Ground state of 24 particles with the Yukawa repulsion exp(−r)/r on an open cylinder

24 identical classical particles lie on the cylinder ρ = 1, 0 ≤ z ≤ 8 (ρ is the distance from the z axis). Each of the 276 pairs adds v = exp(−r)/r, with r the straight-line distance. Enclose the lowest energy E₀ over all configurations.

Bounds are rounded outwards (lower ones down, upper ones up). Gaps come from the printed bounds, and shares of the gap are rounded so that they add up.

The tangent in r² at r = 5.96 gives v ≥ 0.0019392 − 4.2408×10⁻⁵r² (rounded outwards). All points lie in a ball of squared radius 17, so Σ_pairs r² ≤ 9792, and E₀ ≥ 0.1. A regular 24-gon at ρ = 1 has the distances 0.261, 0.518, 0.765, 1, 1.218, 1.414, 1.587, 1.732, 1.848, 1.932, 1.983, 2. Unrounded, they give v = 2.95, 1.15, 0.608, 0.368, 0.243, 0.172, 0.129, 0.102, 0.0853, 0.0750, 0.0694, 0.0677, so E₀ ≤ 144.

The best of 600 numerical descents (point group Cs), with its particles grouped by place on the meridian, and with distances and energies from the unrounded positions:
particles | ρ | z | azimuths φ (°) | nearest r | Σv within
5 | 1 | 0 | 0 72 144 216 288 | 1.16 to 1.17 | 1.705
3 | 1 | 1.55 to 1.6 | 0 119 241 | 1.59 to 1.6 | 0.306
3 | 1 | 2.79 to 2.83 | 63 180 297 | 1.57 to 1.6 | 0.308
3 | 1 | 4.01 to 4.14 | 0 124 236 | 1.57 to 1.59 | 0.307
3 | 1 | 5.29 to 5.5 | 58 180 302 | 1.56 to 1.59 | 0.304
3 | 1 | 6.6 to 6.63 | 0 113 247 | 1.47 to 1.59 | 0.313
4 | 1 | 8 | 47 138 222 313 | 1.34 to 1.42 | 0.827
Pairs between rows add 6.725. The total, verified and rounded up, gives E₀ ≤ 10.795.

Let K(x, x′) = Σ_m K_m(s, s′) cos m(φ − φ′), s being the place on the meridian. If each K_m is a positive semidefinite form in a few functions of s, then Σ_ij K, with i = j included, is a sum of squares. Subtracting it and sharing the one-body terms among the pairs gives E₀ ≥ 276 min [v − 2K(x, x′) + W(x) + W(x′)] with W = −K(x, x)/23. With functions adapted to the trial configuration above, a semidefinite program picks K at sampled positions, and the minimum is then bounded rigorously on small cells that cover all positions. Its dual, the relaxed optimum, is a pair distribution that no configuration need have. The table gives its (uncertified) particle count and mean z in zones cut midway between the rows above. Gaps are relative to 24a|v′(a)| = 8.17, with a = 1.57 the median nearest distance.
functions for m = 0, 1, … | relaxed optimum | lower bound | gap | seconds
6 4 | 5.41 at 0.05, 2.31 at 1.71, 3.28 at 2.88, 1.73 at 3.97, 4.27 at 5.26, 1.3 at 6.52, 5.7 at 7.96 | 7.05 | 46% | 6.1
8 6 4 | 5.28 at 0.02, 2.68 at 1.75, 2.24 at 2.55, 3.64 at 4.03, 3.25 at 5.63, 1.56 at 6.47, 5.35 at 7.99 | 9.22 | 19% | 6.4
11 9 8 5 | 4.77 at ≈0, 3.48 at 1.66, 2.64 at 2.99, 2.63 at 4.11, 2.64 at 5.23, 3.06 at 6.39, 4.78 at 8 | 10.485 | 3.8% | 7.9
13 12 12 11 8 5 | 4.46 at ≈0, 3.42 at 1.56, 3.05 at 2.94, 2.54 at 4.1, 2.74 at 5.15, 3.34 at 6.46, 4.45 at 8 | 10.672 | 1.5% | 20
13 12 12 12 12 9 4 | 4.45 at ≈0, 3.45 at 1.56, 2.82 at 2.9, 2.72 at 4.04, 2.83 at 5.17, 3.28 at 6.46, 4.45 at 8 | 10.678 | 1.4% | 17

A harmonic costs nothing on a thin ring where its own sum vanishes. On the trial's largest row, the unrounded angles give Σ_ij cos m(φ − φ′) = 3×10⁻⁵, 0.002, 0.005, 0.0004, 24.97, 0.001 for m = 1 to 6. Of the best kernel's gap of 0.117 (with shares from unrounded values), 51% is the trial's Σ_ij K, led by m = 0 (43%). Passing from sampled positions to whole cells loses 17%, and the rest is pairs above the minimum.

The number n of particles with 2.25 < z < 5.75 is 9 in the trial and 8.17 in the best kernel's relaxed optimum. Adding up the table's zones by their means would give 8.37, but the cut runs through a zone. Once n is fixed, pairs with two, one or no particles there can have separate minima. For n = 9 a new kernel gives 36 × 0.039279 + 135 × 0.03877 + 105 × 0.038363 ≥ 10.676. One more kernel is made for n = 0 to 8 together and one for n = 10 to 24 together (49 s in all), and each n takes the best bound from any kernel, the earlier ones included:
n | E, at least
0 to 1 | 10.681
2 | 10.680
3 | 10.679
4 to 9 | 10.678
10 | 10.697
11 | 10.731
12 | 10.764
13 to 24 | 10.797
Bounds above 10.795 rule out all but n = 0 to 12 for a ground state. In all, 10.678 ≤ E₀ ≤ 10.795, a gap of 1.4% against the tangent's 131%.